A two-electron Si quantum dot in a magnetic field

Two electrons move in a continuous plane with ħω₀ = 10 meV of parabolic confinement and a perpendicular field of 5 T. Si is modelled by one band with m* = 0.19, dielectric constant 11.7 and |g*| = 2, taking 1 hartree = 27211.4 meV and μ_B = 0.057884 meV/T as exact. Is the ground state a singlet or a triplet?

Bounds on ε, on energies and on the fields at which levels change order are rounded outwards (lower ones down, upper ones up). Percentages come from the printed bounds.

In meV, ½ħω_c = 0.057884 × 5/0.19 = 1.52326, ħω = √(10² + 1.52326²) = 10.1154, and the effective hartree is 27211.4 × 0.19/11.7² = 37.7688. So the relative motion is p² + r²/4 + λ/r with λ = √(37.7688/10.1154) = 1.93230. If λ/r raises its lowest level of angular momentum m by ε, the energy is 10.1154(2 + m + ε) − 1.52326m, less 2 × 0.057884 × 5 = 0.57884 for the triplets of odd m. Only m ≥ 0 can win.

In the free state, Bazley gives ε ≥ min(λ/⟨r⟩, 2), and first order ε ≤ λ⟨r⟩/(2m + 1). The tangent 1/r ≥ 3/2a − r²/2a³ leaves an oscillator.
m | ⟨r⟩ | Bazley | a | tangent | first order
0 | √(π/2) | 1.541 | 1.8 | 1.6103 + 1(√0.3373 − 1), so 1.191 | 2.422
1 | (3/2)√(π/2) | 1.027 | 2.2 | 1.3175 + 2(√0.6371 − 1), so 0.913 | 1.211
2 | (15/8)√(π/2) | 0.822 | 2.6 | 1.1148 + 3(√0.7801 − 1), so 0.764 | 0.909

Now let f be that state times n powers of r. Rayleigh–Ritz gives upper bounds, and the inner projection λ/r ≥ λ|g⟩⟨g|r|g⟩⁻¹⟨g|, on the functions g = (free Hamiltonian − energy)f, gives lower ones.
m | at λ = 0 | simple bounds | n = 8
0 | 20.231 | [35.818, 44.731] | [37.19010, 37.19011]
1 | 28.244 | [38.632, 40.494] | [39.43374, 39.43375]
2 | 37.415 | [45.729, 46.610] | [46.21196, 46.21197]
The tangent at a = 2.9 puts m = 3 above 52.194 even with the Zeeman term, and rises by about 7.8 for each further m. So the ground state is the m = 0 singlet, with the m = 1 triplet 2.24363 to 2.24365 meV higher. Of the listed m, the simple bounds would leave m = 0 and 1 open.

The first five m have these energies at other fields, where a higher m may lie lower.
B (T) | ħω | λ | m = 0 | m = 1 | m = 2 | m = 3 | m = 4
0 | √(100 + 0²) = 10.00 | 1.943 | [36.838, 36.839] | [41.120, 41.121] | [48.744, 48.745] | [57.412, 57.413] | [66.540, 66.541]
1.25 | √(100 + 0.38082²) = 10.007 | 1.943 | [36.860, 36.861] | [40.621, 40.622] | [48.015, 48.016] | [56.164, 56.165] | [65.062, 65.063]
2.5 | √(100 + 0.7616²) = 10.03 | 1.941 | [36.926, 36.927] | [40.173, 40.174] | [47.350, 47.351] | [54.994, 54.995] | [63.676, 63.677]
7.5 | √(100 + 2.285²) = 10.26 | 1.919 | [37.623, 37.624] | [38.894, 38.895] | [45.322, 45.323] | [51.075, 51.076] | [59.031, 59.032]
10 | √(100 + 3.047²) = 10.45 | 1.901 | [38.218, 38.219] | [38.547, 38.548] | [44.671, 44.672] | [49.554, 49.555] | [57.225, 57.226]
15 | √(100 + 4.5698²) = 10.995 | 1.853 | [39.852, 39.853] | [38.382, 38.383] | [44.025, 44.026] | [47.309, 47.310] | [54.552, 54.553]

These selected pairs of levels provably change order:
m | n | between (T) | width/upper end | time
0 and 1 | 2 | 10.59 and 11.19 | 5.4% | 0.37 s
0 and 1 | 3 | 10.8916 and 10.8957 | 0.038% | 0.25 s
0 and 1 | 4 | 10.89252 and 10.89266 | 0.0013% | 0.24 s
0 and 1 | 6 | 10.89254 and 10.89255 | 9.2×10⁻⁵% | 0.22 s
1 and 3 | 8 | 55.29119 and 55.29120 | 1.8×10⁻⁵% | 0.26 s